Interpolating in the repulsion: masses 5/4, 1 and ∞ and charges −1, −1 and 1.2

In the 3D continuum (ħ = 1), three particles with masses 5/4, 1 and ∞ and charges −1, −1 and 1.2 have
H = 0.4p₁² + p₂²/2 + 1/r₁₂ − 1.2/r₁₃ − 1.2/r₂₃.
E is the bottom of the spectrum, with particle 3 fixed.

Final and intermediate bounds are rounded outwards (lower ones down, upper ones up), with their coefficients rounded in the safe direction. Gaps come from the printed bounds.

1. Bazley's bound. Without 1/r₁₂ the ground state is exp(−3r₁₃/2 − 1.2r₂₃), at −0.9 − 0.72 = −1.62, and the next level is 0.54 higher. That alone gives E ≥ −1.62. The bare ground state has ⟨r₁₂⟩ = 3/3 + 3/2.4 − (3·(3/2)² + 7·(3/2)·1.2 + 3·1.2²)/(2·2.7³) ≤ 1.649, so by Cauchy–Schwarz 1/r₁₂ is at least 1/1.649 times its projector. That lifts this one state and leaves the next level where it is.
E ≥ −1.62 + min(1/1.649, 0.54) = −1.08. Let E(c) be the energy with c/r₁₂ as the repulsion. The same value −1.08 already bounds E(0.891), since 0.54·1.649 ≤ 0.891, so the rest of the repulsion has gone unused.

2. A coupling at which nothing binds. Below the threshold, the deeper atom's energy, E(c) would be an eigenvalue (HVZ theorem), with an eigenfunction ψ. Following Lieb, take the inner product of its equation with r₁₃ψ. The p₁² term is positive by Hardy's inequality, particle 2's atom minus E(c) is positive, and particle 1's attraction gives minus its coupling. Adding the same for r₂₃ψ, c⟨(r₁₃ + r₂₃)/r₁₂⟩ is less than the sum of the attractive couplings, and it is at least c by the triangle inequality. At c = 1.2 + 1.2 = 2.4 no eigenvalue can lie below the threshold, so E(2.4) = −0.9.

3. Chords. E(c) is an infimum of linear functions, so it lies above its chords. More is true: after the best dilation a state has √(−⟨H⟩) = (net attraction)/(2√(kinetic energy)), which is linear in c, so their supremum √(−E) is convex and lies below its chords.
On the chord from c = 0 to 2.4, E = E(1) gives the far end the weight 1/2.4 = 5/12:
E ≥ −(7/12)·1.62 − (5/12)·0.9 = −1.32,
E ≥ −((7/12)·√1.62 + (5/12)·√0.9)² ≥ −1.2945.
On the chord from c = 0.891 to 2.4, E = E(1) gives the far end the weight (1 − 0.891)/(2.4 − 0.891) = 109/1509:
E ≥ −(1400/1509)·1.08 − (109/1509)·0.9 = −5367/5030 ≥ −1.0670,
E ≥ −((1400/1509)·√1.08 + (109/1509)·√0.9)² ≥ −1.0665.

4. A trial state. Any state's mean energy bounds E from above. Put r₁₂ = x + y, r₁₃ = x + z, r₂₃ = y + z, with volume r₁₂r₁₃r₂₃ dx dy dz. For the weight exp(−αx − βy − γz), let Π = αβγ. In units of 1/Π³, the overlap (the integral of 1) is 2(α + β + γ)(αβ + αγ + βγ) − 4Π, and the integral of 1/r₁₂ is 2α²β² + (α + β + γ)Π. By parts, ψ = e^(−F) has ⟨p²⟩ = ⟨∇²F⟩/2. Between two exponentials with exponents a, b and a′, b′ at a particle, its p² gives (a + b)(a′ + b′) − (ab′ + a′b)(1 − cos θ), with θ the angle there, and the integral of 1 − cos θ₁ is 4α²(β + γ). Take ψ = φ + 2χ/3, with φ = exp(r₁₂ − 10r₁₃ − 4r₂₃) and χ = exp(2r₁₂ − 7r₁₃ − 10r₂₃).
φ² has (α, β, γ) = (18, 6, 28), Π = 3024 and overlap 2·52·780 − 4·3024 = 69024. 1/r₁₂ gives 2·108² + 157248 = 180576, 1/r₁₃ gives 2·504² + 157248 = 665280 and 1/r₂₃ gives 2·168² + 157248 = 213696.
Then p₁² gives −180576 + 10·665280 = 6472224 and p₂² gives −180576 + 4·213696 = 674208. The kinetic energy is 0.4·6472224 + (1/2)·674208 = 2925993.6 and the net attraction is −180576 + 1.2·665280 + 1.2·213696 = 874195.2.
φχ has (α, β, γ) = (14, 11, 31), Π = 4774 and overlap 2·56·929 − 4·4774 = 84952. 1/r₁₂ gives 2·154² + 267344 = 314776, 1/r₁₃ gives 2·434² + 267344 = 644056 and 1/r₂₃ gives 2·341² + 267344 = 499906. The three 1 − cos θ give 32928, 21780 and 96100.
Then p₁² gives 45·84952 + 27·32928 = 4711896 and p₂² gives 24·84952 + 18·21780 = 2430888. The kinetic energy is 0.4·4711896 + (1/2)·2430888 = 3100202.4 and the net attraction is −314776 + 1.2·644056 + 1.2·499906 = 1057978.4.
χ² has (α, β, γ) = (10, 16, 34), Π = 5440 and overlap 2·60·1044 − 4·5440 = 103520. 1/r₁₂ gives 2·160² + 326400 = 377600, 1/r₁₃ gives 2·340² + 326400 = 557600 and 1/r₂₃ gives 2·544² + 326400 = 918272.
Then p₁² gives −2·377600 + 7·557600 = 3148000 and p₂² gives −2·377600 + 10·918272 = 8427520. The kinetic energy is 0.4·3148000 + (1/2)·8427520 = 5472960 and the net attraction is −377600 + 1.2·557600 + 1.2·918272 = 1393446.4.
Relative to φ², the other two have the weights (4/3)·(216/341)³ ≈ 0.3388729 and (4/9)·(189/340)³ ≈ 0.07634246. The sums are about 105714.9 for the norm, 4394387 for the kinetic energy and 1339095 for the attraction.
Multiplying the exponents by λ gives ⟨H⟩ ≤ 41.569λ² − 12.667λ. At λ ≈ 0.1524, E ≤ −12.667²/(4·41.569) ≤ −0.9649.

Result: −1.0665 ≤ E ≤ −0.9649. Relative to the threshold's magnitude, 0.9, the gaps are 72.8% (no repulsion), 12.8% (Bazley), 39.5% (chord from 0), 36.6% (its square-root form), 11.3% (chord from 0.891) and 11.3% (square-root chord from 0.891). A large basis gives −0.9692 (uncertified), 0.0973 above the lower bound and 0.0043 below the upper. The last particle's binding energy is between 0.0649 and 0.1665.

Second case. Three particles with masses 5/4, 1 and ∞ and charges −1, −0.9 and 1.2 have
H = 0.4p₁² + p₂²/2 + 0.9/r₁₂ − 1.2/r₁₃ − 1.08/r₂₃.

1. Bazley's bound. Without 0.9/r₁₂ the ground state is exp(−3r₁₃/2 − 1.08r₂₃), at −0.9 − 0.5832 = −1.4832, and the next level is 0.4374 higher. That alone gives E ≥ −1.4832. The bare ground state has ⟨r₁₂⟩ = 3/3 + 3/2.16 − (3·(3/2)² + 7·(3/2)·1.08 + 3·1.08²)/(2·2.58³) ≤ 1.761, so by Cauchy–Schwarz 0.9/r₁₂ is at least 0.9/1.761 times its projector.
E ≥ −1.4832 + min(0.9/1.761, 0.4374) = −1.0458. The same value −1.0458 already bounds E(0.771), since 0.4374·1.761 ≤ 0.771, so the rest of the repulsion has gone unused.

2. A coupling at which nothing binds. At c = 1.2 + 1.08 = 2.28 no eigenvalue can lie below the threshold, so E(2.28) = −0.9.

3. Chords.
On the chord from c = 0 to 2.28, E = E(0.9) gives the far end the weight 0.9/2.28 = 15/38:
E ≥ −(23/38)·1.4832 − (15/38)·0.9 ≥ −1.2530,
E ≥ −((23/38)·√1.4832 + (15/38)·√0.9)² ≥ −1.2357.
On the chord from c = 0.771 to 2.28, E = E(0.9) gives the far end the weight (0.9 − 0.771)/(2.28 − 0.771) = 43/503:
E ≥ −(460/503)·1.0458 − (43/503)·0.9 ≥ −1.0334,
E ≥ −((460/503)·√1.0458 + (43/503)·√0.9)² ≥ −1.0330.

4. A trial state. Take ψ = φ + 0.8χ, with φ = exp(r₁₂ − 4r₁₃ − 4r₂₃) and χ = exp(−5r₁₃ − r₂₃).
φ² has (α, β, γ) = (6, 6, 16), Π = 576 and overlap 2·28·228 − 4·576 = 10464. 1/r₁₂ gives 2·36² + 16128 = 18720, 1/r₁₃ gives 2·96² + 16128 = 34560 and 1/r₂₃ gives 2·96² + 16128 = 34560.
Then p₁² gives −18720 + 4·34560 = 119520 and p₂² gives −18720 + 4·34560 = 119520. The kinetic energy is 0.4·119520 + (1/2)·119520 = 107568 and the net attraction is −0.9·18720 + 1.2·34560 + 1.08·34560 = 61948.8.
φχ has (α, β, γ) = (8, 4, 14), Π = 448 and overlap 2·26·200 − 4·448 = 8608. 1/r₁₂ gives 2·32² + 11648 = 13696, 1/r₁₃ gives 2·112² + 11648 = 36736 and 1/r₂₃ gives 2·56² + 11648 = 17920. The three 1 − cos θ give 4608, 1408 and 9408.
Then p₁² gives 15·8608 + 5·4608 = 152160 and p₂² gives 3·8608 + 1408 = 27232. The kinetic energy is 0.4·152160 + (1/2)·27232 = 74480 and the net attraction is −0.9·13696 + 1.2·36736 + 1.08·17920 = 51110.4.
χ² has (α, β, γ) = (10, 2, 12), Π = 240 and overlap 2·24·164 − 4·240 = 6912. 1/r₁₂ gives 2·20² + 5760 = 6560, 1/r₁₃ gives 2·120² + 5760 = 34560 and 1/r₂₃ gives 2·24² + 5760 = 6912.
Then p₁² gives 5·34560 = 172800 and p₂² gives 6912. The kinetic energy is 0.4·172800 + (1/2)·6912 = 72576 and the net attraction is −0.9·6560 + 1.2·34560 + 1.08·6912 = 43032.96.
Relative to φ², the other two have the weights 1.6·(9/7)³ ≈ 3.400583 and 0.64·(12/5)³ = 8.84736. The sums are about 100889 for the norm, 1002950 for the kinetic energy and 616482 for the attraction.
Multiplying the exponents by λ gives ⟨H⟩ ≤ 9.9412λ² − 6.1104λ. At λ ≈ 0.3073, E ≤ −6.1104²/(4·9.9412) ≤ −0.9389.

Result: −1.0330 ≤ E ≤ −0.9389. Relative to the threshold's magnitude, 0.9, the gaps are 60.5% (no repulsion), 11.9% (Bazley), 34.9% (chord from 0), 33.0% (its square-root form), 10.5% (chord from 0.771) and 10.5% (square-root chord from 0.771). A large basis gives −0.9417 (uncertified). The last particle's binding energy is between 0.0389 and 0.133.